Closed-form bounds for a C₂₀H₁₄ hydrocarbon with three hexagons and one octagon in the Hubbard model

The molecule is C₂₀H₁₄, with the SMILES C1=Cc2ccc3ccccc3c2C=Cc2ccccc21. Its 20 carbons, numbered in that order, have one π orbital each, and the 23 bonds are 1–2–…–20, 1–20, 3–12, 6–11 and 15–20. The Hamiltonian is H = −t Σ hᵢⱼ + U Σ nᵢ↑nᵢ↓, where hᵢⱼ = Σσ (c†ᵢσ cⱼσ + h.c.) hops along a bond. Here t = 1 and U = 12, so energies are in units of t.

We bracket E₀, the lowest energy of this finite lattice model with 20 π electrons, from the bond graph and its spectrum. Working figures are rounded, while bounds come from interval arithmetic.

Bounds are rounded outwards (lower ones down, upper ones up), and working figures to the nearest. Gaps and percentages come from the printed bounds.

The graph is bipartite, with the 10 atoms 1, 3, 5, 7, 9, 11, 13, 15, 17 and 19 on one sublattice and 10 on the other, so by Lieb's theorem the ground state has spin 0. Its adjacency matrix A has no zero eigenvalues, and the eigenvalues are ±x, where y = x² solves y¹⁰ − 23y⁹ + 221y⁸ − … + 16 = 0. So x = 2.44286, 2.22827, 1.83522, 1.58654, 1.41421, 1.29209, 1.09120, 0.87060, 0.72356 and 0.20093. Dropping the repulsion gives E₀ ≥ −2Σx ≥ −27.371.

Langer and Mattis's bound splits H − 60 by spin, into two copies of Tσ + 3Σsᵢ(nᵢσ − ½), where Tσ is one spin's hopping and sᵢ = 2nᵢ,−σ − 1 = ±1 is conserved. With s the diagonal matrix of those signs, each is at least −½tr√(A² + 9 − 3(As + sA)). Changing sign on one sublattice reverses only the last term, so by concavity it can be dropped:
E₀ ≥ 60 − tr√(A² + 9) ≈ 60 − 2(3.8688 + 3.7370 + 3.5168 + 3.3937 + 3.3166 + 3.2664 + 3.1923 + 3.1238 + 3.0860 + 3.0067) = −7.0162, and the certified bound is E₀ ≥ −7.017.

Counting closed walks avoids the eigenvalues. From tr A² = 46, Jensen's inequality gives E₀ ≥ 60 − 20√(23/10 + 9) ≥ −7.231. The graph has 23 bonds, 32 two-bond paths, 45 three-bond paths, six three-armed stars and three 6-cycles, so tr A⁴ = 2×23 + 4×32 = 174 and tr A⁶ = 2×23 + 12×32 + 6×45 + 12×6 + 12×3 = 808. The Gauss rule with these moments of y = x² has nodes at the roots of 341y² − 2039y + 1723, 1.0185 and 4.9610, with weights 13.4990 and 6.5010. It can only overestimate √(y + 9), whose fourth derivative is negative, so E₀ ≥ −7.018, which recovers 99.5% of the 0.214 that Jensen lost.

For upper bounds, let the two spins fill the negative levels of −A with opposite staggered potentials ±Δ. At Δ = 5.8, with ω = √(x² + Δ²), each eigenvalue ±x contributes −x²/ω to the hopping energy and Δ/ω to the total staggered moment.

x | eigenvalues | ω | x²/ω | Δ/ω
2.44286 | 2 | 6.29345 | 0.94822 | 0.92159
2.22827 | 2 | 6.21331 | 0.79912 | 0.93348
1.83522 | 2 | 6.08342 | 0.55364 | 0.95341
1.58654 | 2 | 6.01308 | 0.41861 | 0.96456
1.41421 | 2 | 5.96992 | 0.33501 | 0.97154
1.29209 | 2 | 5.94218 | 0.28096 | 0.97607
1.09120 | 2 | 5.90176 | 0.20176 | 0.98276
0.87060 | 2 | 5.86498 | 0.12923 | 0.98892
0.72356 | 2 | 5.84496 | 0.08957 | 0.99231
0.20093 | 2 | 5.80348 | 0.00696 | 0.99940

The hopping energy is −7.52616, and the moment per atom is m = 0.968404. Each atom's double occupancy is (1 − mᵢ²)/4, and uneven moments only lower the total, so this spin-density wave's repulsion is at most 60(1 − m²) ≈ 3.73162, and E₀ ≤ −3.794.

A product of singlets puts the six-electron ground state on the hexagons {3, 4, 5, 6, 11, 12} and {15, 16, 17, 18, 19, 20} (at most −1.3998 each) and the two-electron one on 1–2, 7–8, 9–10 and 13–14 (6 − √40 = −0.3246 each). The other seven bonds average to zero, so E₀ ≤ −4.097.

With the product of singlets, −7.017 ≤ E₀ ≤ −4.097, a gap of 71% of that state's binding energy from separate atoms. The ground state is also a trial state at any other U′, with energy E₀ + (U′ − 12)D, where D = Σ⟨nᵢ↑nᵢ↓⟩. Langer and Mattis's bound is −11.832 at U′ = 6 and −2.460 at U′ = 37, so (−2.460 + 4.097)/25 ≤ D ≤ (−4.097 + 11.832)/6. The mean double occupancy D/20 therefore lies between 0.003 and 0.065.